Bazley's matrices for the lowest S state of two particles of masses 2 and 1 around a charge 10

In the continuum, with a fixed nucleus, in units of 1/10 bohr and 100 hartree,
H = p₁²/4 + p₂²/2 − 1/r₁ − 1/r₂ + 1/(10r₁₂).
Bound E, the bottom of the spectrum with L = 0 and even parity.

Final and intermediate bounds are rounded outwards (lower ones down, upper ones up), with their coefficients rounded in the safe direction. Gaps come from the printed bounds.

1. No repulsion. The lowest S levels Eₖ are −3/2 (1s1s), −9/8 (1s2s), −19/18 (1s3s) and −33/32 (1s4s), with the continuum at −1, so E ≥ −1.5. The radial functions, before normalizing, are
1s of particle 1: e^(−2r); 1s of particle 2: e^(−r); 2s of particle 2: (2 − r)e^(−r/2); 3s of particle 2: (27 − 18r + 2r²)e^(−r/3).

2. The matrix B of r₁₂. With x < y the two radii, r₁₂'s Legendre series contains (x²/(3y) + y)P₀. Call the radial integrals Dₖ. For example, particle 1's 1s cloud, spherically averaged, lies at a mean distance r + 1/(4r) − (1/(4r) + 1/4)e^(−4r) from a point at radius r.
B₁₁ = D₀ = 185/108
B₁₂ = D₀ ≈ −0.518977
B₂₂ = D₀ = 6.05816
B₁₃ = D₀ ≈ −0.223351
B₂₃ = D₀ ≈ −1.83543
B₃₃ = D₀ ≈ 13.5265

3. Projecting the repulsion. On any span of these states, 1/(10r₁₂) ≥ B⁻¹/10 by Cauchy–Schwarz, while states outside it keep at least the next bare level. With 1s1s alone, B₁₁ ≤ 1.7130 gives E ≥ min(−3/2 + 1/(10·1.7130), −9/8) = −4939/3426 ≥ −1.44163.
For more states, let M = 10B + diag(1/(Eₖ − e)). By Sylvester's law of inertia, the projected operator has as many levels below e as there are Eₖ < e, less the number of M's negative pivots. Each M below comes from the rounded B, and its pivots have the same signs with the exact B.
With 1s2s added, at e = −1.44015, above one bare level, M ≈ [0.42119, −5.189770; −5.189770, 63.75469] has pivots 0.42, −0.19. So E ≥ −1.44015.
With 1s3s added, at e = −1.43978, above one bare level, M ≈ [0.52385, −5.189770, −2.233510; −5.189770, 63.75842, −18.35430; −2.233510, −18.35430, 137.8676] has pivots 0.52, 12.3, −4.42. So E ≥ −1.43978.
Likewise, at e = −1.10726, above two bare levels, M ≈ [14.58342, −5.189770, −2.233510; −5.189770, 4.21181, −18.35430; −2.233510, −18.35430, 154.6057] has pivots 14.6, 2.36, −0.79, so the second S level is at least −1.10726.

4. A trial state. Couple the orbitals e^(−13r) (s) and e^(−6r) (s), which have ⟨p²⟩ = 169 and 36, and ⟨1/r⟩ = 13 and 6.
The first has the potential 1/r − (1/r + 13)e^(−26r), which over the second's radial density 864r²e^(−12r) gives F⁰ ≈ 6 − 0.59834 − 0.40939 = 4.99227.
Multiplying the exponents by t gives ⟨H⟩ ≤ 60.25t² − 18.50077t, whose minimum at t ≈ 0.1535 proves E ≤ −1.42024.

Result: −1.43978 ≤ E ≤ −1.42024. Relative to the trial energy's rise above step 1, 0.07976, the gaps are 26.8% (one state), 25.0% (two states) and 24.5% (three states). A large basis gives −1.42100 (uncertified), 0.01878 above the lower bound and 0.00076 below the upper. Removing the outer particle within this sector takes between 42.0 and 44.0 hartrees.